12 bosons with inverse-square, Coulomb and linear forces in 3D

In the 3D continuum (ħ = 1), 12 bosons have H = Σ pᵢ²/2 + Σ (1/(3rᵢⱼ²) − 1/rᵢⱼ + rᵢⱼ/2), with 66 pairs. Bound the lowest energy E at zero total momentum.

Final and intermediate bounds are rounded outwards (lower ones down, upper ones up), with their coefficients rounded in the safe direction. Gaps come from the printed numbers.

1. Hall and Post's identity. At zero total momentum Σ pᵢ² = Σ (pᵢ − pⱼ)²/12, so H is 1/6 of a sum over pairs of h = −∇² + 2/r² − 6/r + 3r.

2. A Coulomb envelope. Positive powers of r are convex in 1/r, so they lie above their tangents, and −∇² − g/r ≥ −g²/(2ℓ + 2)² at angular momentum ℓ. The term 2/r² acts as ℓ = 1.
Touching at r = 0.9, h ≥ −∇² + 2/r² + 5.4 − 8.43/r ≥ 5.4 − 8.43²/16 ≥ 0.958.
So E ≥ 11·0.958 ≥ 10.53.

3. Local energies. If φu > 0 and Q = r(h − ε)(φu)/φ ≥ 0, then h ≥ ε at that angular momentum, by Barta's inequality. The polynomial u is the series solution of Q = 0, cut off and rounded down.
ε = 1.26, φ = r·exp(−2.7r): Q = −ru″ − (4 − 5.4r)u′ + (4.8 − 8.55r + 3r²)u.
Then u = 1 + 1.2r gives Q ≥ 3.69r − 7.26r² + 3.6r³ ≥ 0, as 7.26² ≤ 4·3.69·3.6.
ε = 1.39, φ = r·exp(−3.1r): Q = −ru″ − (4 − 6.2r)u′ + (6.4 − 11r + 3r²)u.
Then u = 1 + 1.6r + 0.91r² gives Q ≥ 0.06r + 2.50r² − 5.21r³ + 2.73r⁴ ≥ 0, as 5.21² ≤ 4·2.50·2.73.
ε = 1.49, φ = r·exp(−3.6r): Q = −ru″ − (4 − 7.2r)u′ + (8.4 − 14.45r + 3r²)u.
Then u = 1 + 2.1r + 1.831r² + 0.8001r³ gives Q ≥ 3.8450r³ − 6.0685r⁴ + 2.4003r⁵ ≥ 0, as 6.0685² ≤ 4·3.8450·2.4003.
ε = 1.52, φ = r·exp(−3.9r): Q = −ru″ − (4 − 7.8r)u′ + (9.6 − 16.73r + 3r²)u.
Then u = 1 + 2.4r + 2.503r² + 1.440r³ + 0.4587r⁴ gives Q ≥ 0.0036r² + 0.00121r³ + 2.1327r⁴ − 3.3541r⁵ + 1.3761r⁶ ≥ 0, as 3.3541² ≤ 4·2.1327·1.3761.
The first polynomial gives E ≥ 11·1.26 = 13.86, and the last E ≥ 11·1.52 = 16.72.

4. A trial state. With all 12 in exp(−r²/2), the relative motion has the oscillator energy 33/2, half of it kinetic, and Σ⟨1/rᵢⱼ²⟩ = 66, Σ⟨1/rᵢⱼ⟩ = 66·√(2/π) ≥ 52.660 and Σ⟨rᵢⱼ⟩ = 66·2√(2/π) ≤ 105.33.

5. The upper bound. Stretching that state by t gives ⟨H⟩ ≤ 121/(4t²) − 52.66/t + 52.665t. At t = 0.74, E ≤ 23.06.

Result: 16.72 ≤ E ≤ 23.06. Relative to the trial state's kinetic energy, (33/4)/0.74² ≈ 15.1, the gaps are 83.0% (Coulomb envelope), 60.9% (first polynomial) and 42.0% (last polynomial). The pair's numerical solution, which guided each ε, would give 17.22 (uncertified).

Second case. 12 bosons have H = Σ pᵢ²/2 + Σ (1/(3rᵢⱼ²) − 4/rᵢⱼ + rᵢⱼ), with 66 pairs.

1. Hall and Post's identity. At zero total momentum Σ pᵢ² = Σ (pᵢ − pⱼ)²/12, so H is 1/6 of a sum over pairs of h = −∇² + 2/r² − 24/r + 6r.

2. A Coulomb envelope. The term 2/r² acts as ℓ = 1.
Touching at r = 0.3, h ≥ −∇² + 2/r² + 3.6 − 24.54/r ≥ 3.6 − 24.54²/16 ≥ −34.04.
So E ≥ 11(−34.04) ≥ −374.5.

3. Local energies.
ε = −33.81, φ = r·exp(−6.7r): Q = −ru″ − (4 − 13.4r)u′ + (2.8 − 11.08r + 6r²)u.
Then u = 1 + 0.7r gives Q ≥ 0.26r − 1.76r² + 4.2r³ ≥ 0, as 1.76² ≤ 4·0.26·4.2.
ε = −33.60, φ = r·exp(−7.3r): Q = −ru″ − (4 − 14.6r)u′ + (5.2 − 19.69r + 6r²)u.
Then u = 1 + 1.3r + 0.605r² gives Q ≥ 1.215r² − 4.113r³ + 3.63r⁴ ≥ 0, as 4.113² ≤ 4·1.215·3.63.
The first polynomial gives E ≥ 11(−33.81) ≥ −372.0, and the last E ≥ 11(−33.60) = −369.6.

4. A trial state. As in the last case.

5. The upper bound. Stretching that state by t gives ⟨H⟩ ≤ 121/(4t²) − 210.64/t + 105.33t. At t = 0.28, E ≤ −336.9.

Result: −369.6 ≤ E ≤ −336.9. Relative to the trial state's kinetic energy, (33/4)/0.28² ≈ 105, the gaps are 35.8% (Coulomb envelope), 33.4% (first polynomial) and 31.1% (last polynomial). The pair's numerical solution would give −369.0 (uncertified).

Third case. 12 bosons have H = Σ pᵢ²/2 + Σ (1/(3rᵢⱼ²) − 2/rᵢⱼ + 4rᵢⱼ), with 66 pairs.

1. Hall and Post's identity. At zero total momentum Σ pᵢ² = Σ (pᵢ − pⱼ)²/12, so H is 1/6 of a sum over pairs of h = −∇² + 2/r² − 12/r + 24r.

2. A Coulomb envelope. The term 2/r² acts as ℓ = 1.
Touching at r = 0.47, h ≥ −∇² + 2/r² + 22.56 − 17.3016/r ≥ 22.56 − 17.3016²/16 ≥ 3.85.
So E ≥ 11·3.85 ≥ 42.3.

3. Local energies.
ε = 5.0, φ = r·exp(−5.3r): Q = −ru″ − (4 − 10.6r)u′ + (9.2 − 33.09r + 24r²)u.
Then u = 1 + 2.3r gives Q ≥ 12.4r − 52.2r² + 55.2r³ ≥ 0, as 52.2² ≤ 4·12.4·55.2.
ε = 5.5, φ = r·exp(−6.4r): Q = −ru″ − (4 − 12.8r)u′ + (13.6 − 46.46r + 24r²)u.
Then u = 1 + 3.4r + 4.3r² gives Q ≥ 0.3r + 34.5r² − 119r³ + 103r⁴ ≥ 0, as 119² ≤ 4·34.5·103.
ε = 5.8, φ = r·exp(−7r): Q = −ru″ − (4 − 14r)u′ + (16 − 54.8r + 24r²)u.
Then u = 1 + 4r + 6.5r² + 5.0r³ gives Q ≥ 0.2r + 0.8r² + 29.8r³ − 118r⁴ + 120r⁵ ≥ 0, as 118² ≤ 4·29.8·120.
ε = 6.10, φ = r·exp(−7.8r): Q = −ru″ − (4 − 15.6r)u′ + (19.2 − 66.94r + 24r²)u.
Then u = 1 + 4.8r + 10.01r² + 11.51r³ + 7.313r⁴ gives Q ≥ 0.012r² + 0.0266r³ + 66.501r⁴ − 213.30r⁵ + 175.51r⁶ ≥ 0, as 213.30² ≤ 4·66.501·175.51.
The first polynomial gives E ≥ 11·5.0 = 55, and the last E ≥ 11·6.10 = 67.1.

4. A trial state. As in the last case.

5. The upper bound. Stretching that state by t gives ⟨H⟩ ≤ 121/(4t²) − 105.32/t + 421.32t. At t = 0.37, E ≤ 92.3.

Result: 67.1 ≤ E ≤ 92.3. Relative to the trial state's kinetic energy, (33/4)/0.37² ≈ 60.3, the gaps are 82.9% (Coulomb envelope), 61.9% (first polynomial) and 41.8% (last polynomial). The pair's numerical solution would give 68.9 (uncertified).